Positive kernels for the spin-½ chain with Ising couplings (2/3)^(r − 1), short-range XX bonds and short-range Ising bonds

Each site n ∈ ℤ has a spin Sₙ of length ½ (ħ = 1), and

H = Σₙ Σᵣ J(r) SᶻₙSᶻₙ₊ᵣ + Σₙ [0.5 (SˣₙSˣₙ₊₁ + SʸₙSʸₙ₊₁) − 0.5 SᶻₙSᶻₙ₊₁],

with J(r) = (2/3)^(r − 1) for every r ≥ 1. Bound the ground-state energy per site, e, with no cut-off on the range.

Bounds are rounded outwards (lower ones down, upper ones up), and each term of a lower bound, such as the self-energy, is rounded down. Gaps and percentages come from the printed numbers.

For a block of ℓ adjacent spins with total spin T, let Q(ℓ) = (Tᶻ)² ≥ 0. Summed over positions, it holds each pair at distance r < ℓ with weight 2(ℓ − r), and each (Sᶻₙ)² with weight ℓ. Since J = 1, 2/3, 4/9, 8/27, 16/81, 32/243, … is convex, the numbers a(ℓ) = [J(ℓ − 1) − 2J(ℓ) + J(ℓ + 1)]/2 are positive: a(4) = 2/81, a(5) = 4/243, a(6) = 8/729, a(7) = 16/2187, …. Per site, the sum of a(ℓ)Q(ℓ) over ℓ ≥ 4 is ½G(0) (Sᶻₙ)² + Σᵣ G(r) SᶻₙSᶻₙ₊ᵣ, where G equals J for r ≥ 3 and continues inwards along a straight line, G(2) = 16/27, G(1) = 20/27 and G(0) = 8/9. G is called a positive kernel because this operator is nonnegative. Odd blocks have half-integer spin and Q ≥ 1/4, so it is even at least (1/4)[a(5) + a(7) + …] ≥ 0.0074.

Taking that operator out of H leaves J − G = 7/27 at r = 1 and 2/27 at r = 2, the short-range terms, and the self-energy −(4/9) (Sᶻₙ)² = −1/9. Apart from that constant, this is the sum of the translates of

K = −(13/108) (Sᶻ₁Sᶻ₂ + Sᶻ₂Sᶻ₃) + (2/27) Sᶻ₁Sᶻ₃ + (1/4) (Sˣ₁Sˣ₂ + Sʸ₁Sʸ₂ + Sˣ₂Sˣ₃ + Sʸ₂Sʸ₃),

and so at least K's lowest level per site. The sectors of K begin at (13 − 3√697)/432 ≈ −0.15325 for total Sᶻ = ±½ (3 states) and −1/24 ≈ −0.042 for ±3/2 (1). So e ≥ −0.1533 − 0.1112 + 0.0074 = −0.2571.

A matrix-product state of bond dimension 24, with blocks of over 49 spins bounded piecewise by Cauchy–Schwarz, gives e ≤ −0.2211. It has ⟨Q(4)⟩ = 0.34, ⟨Q(5)⟩ = 0.35, ⟨Q(6)⟩ = 0.35, ⟨Q(7)⟩ = 0.36 and ⟨Q(12)⟩ = 0.38. Its Σ a(ℓ)[⟨Q(ℓ)⟩ − min Q(ℓ)] over 4 ≤ ℓ ≤ 49 is 0.0188, which is 52% of the gap from −0.2211 down to −0.2571.

Using only blocks with ℓ ≥ 6 gives G(0), …, G(4) ≈ 0.5267, 0.4609, 0.3951, 0.3292, 0.2634, so J − G ≈ 0.5391, 0.2716, 0.1152, 0.0329. Sharing each remaining term unevenly among its copies on five spins gives

K = −0.169 Sᶻ₁Sᶻ₂ + 0.18855 Sᶻ₂Sᶻ₃ + 0.18855 Sᶻ₃Sᶻ₄ − 0.169 Sᶻ₄Sᶻ₅ + 0.023 Sᶻ₁Sᶻ₃ + 0.2256 Sᶻ₂Sᶻ₄ + 0.023 Sᶻ₃Sᶻ₅ + 0.0576 Sᶻ₁Sᶻ₄ + 0.0576 Sᶻ₂Sᶻ₅ + 0.0329 Sᶻ₁Sᶻ₅ + 0.25 (Sˣ₁Sˣ₂ + Sʸ₁Sʸ₂) + 0.25 (Sˣ₄Sˣ₅ + Sʸ₄Sʸ₅).

The sectors of K begin at −0.1782 for total Sᶻ = ±½, −0.101 for ±3/2 and 0.1147 for ±5/2. So e ≥ −0.1782 − 0.0659 (self-energy) + 0.0032 (odd blocks) − 0.0001 (rounding of the couplings) = −0.241.

Below, couplings that fit in a cluster are bounded by minimizing over density matrices with equal left and right marginals. The longer ones are each set to their least value, −0.25 J(r), or absorbed in a kernel that equals J at those distances. It is the straight line, or an optimized one that may hold any squares of weighted sums of 25 adjacent spins and reweight the odd blocks. A gap is the distance to −0.2211 as a fraction of |e| ≈ 0.2211.

spins | ΣJ beyond the cluster | bond by bond | gap | straight line | gap | optimized | gap | its time
3 | 1.3 | −0.602 | 172% | −0.257 | 16% | −0.253 | 14% | 0.08 s
4 | 0.89 | −0.524 | 137% | −0.257 | 16% | −0.253 | 14% | 0.2 s
5 | 0.59 | −0.396 | 79% | −0.241 | 9.0% | −0.238 | 7.6% | 0.2 s
6 | 0.40 | −0.360 | 63% | −0.241 | 9.0% | −0.238 | 7.6% | 0.3 s
7 | 0.26 | −0.300 | 36% | −0.233 | 5.4% | −0.2307 | 4.3% | 0.4 s
8 | 0.18 | −0.285 | 29% | −0.233 | 5.4% | −0.2307 | 4.3% | 3 s

Altogether −0.2307 ≤ e ≤ −0.2211. The lower bound comes from the table's optimized entry for seven spins, by a separate certificate that is not printed. On eight spins the optimized kernel leaves a gap of 0.0096, 6.7 times smaller than the 0.0639 from bounding far bonds one by one. The kernels there, and the uncertified means of SᶻₙSᶻₙ₊ᵣ, are:

r | J | straight-line G | optimized G | mean with the optimized G | in the trial state
0 | – | 0.215 | 0.254 | – | –
1 | 1.0 | 0.195 | 0.243 | −0.088 | −0.085
2 | 0.67 | 0.176 | 0.227 | −0.031 | −0.032
3 | 0.44 | 0.156 | 0.203 | −0.010 | −0.009
4 | 0.30 | 0.137 | 0.174 | 0.007 | 0.005
5 | 0.20 | 0.117 | 0.143 | −0.010 | −0.002
6 | 0.13 | 0.098 | 0.112 | −0.031 | 0.003
7 | 0.088 | 0.078 | 0.085 | −0.088 | −0.003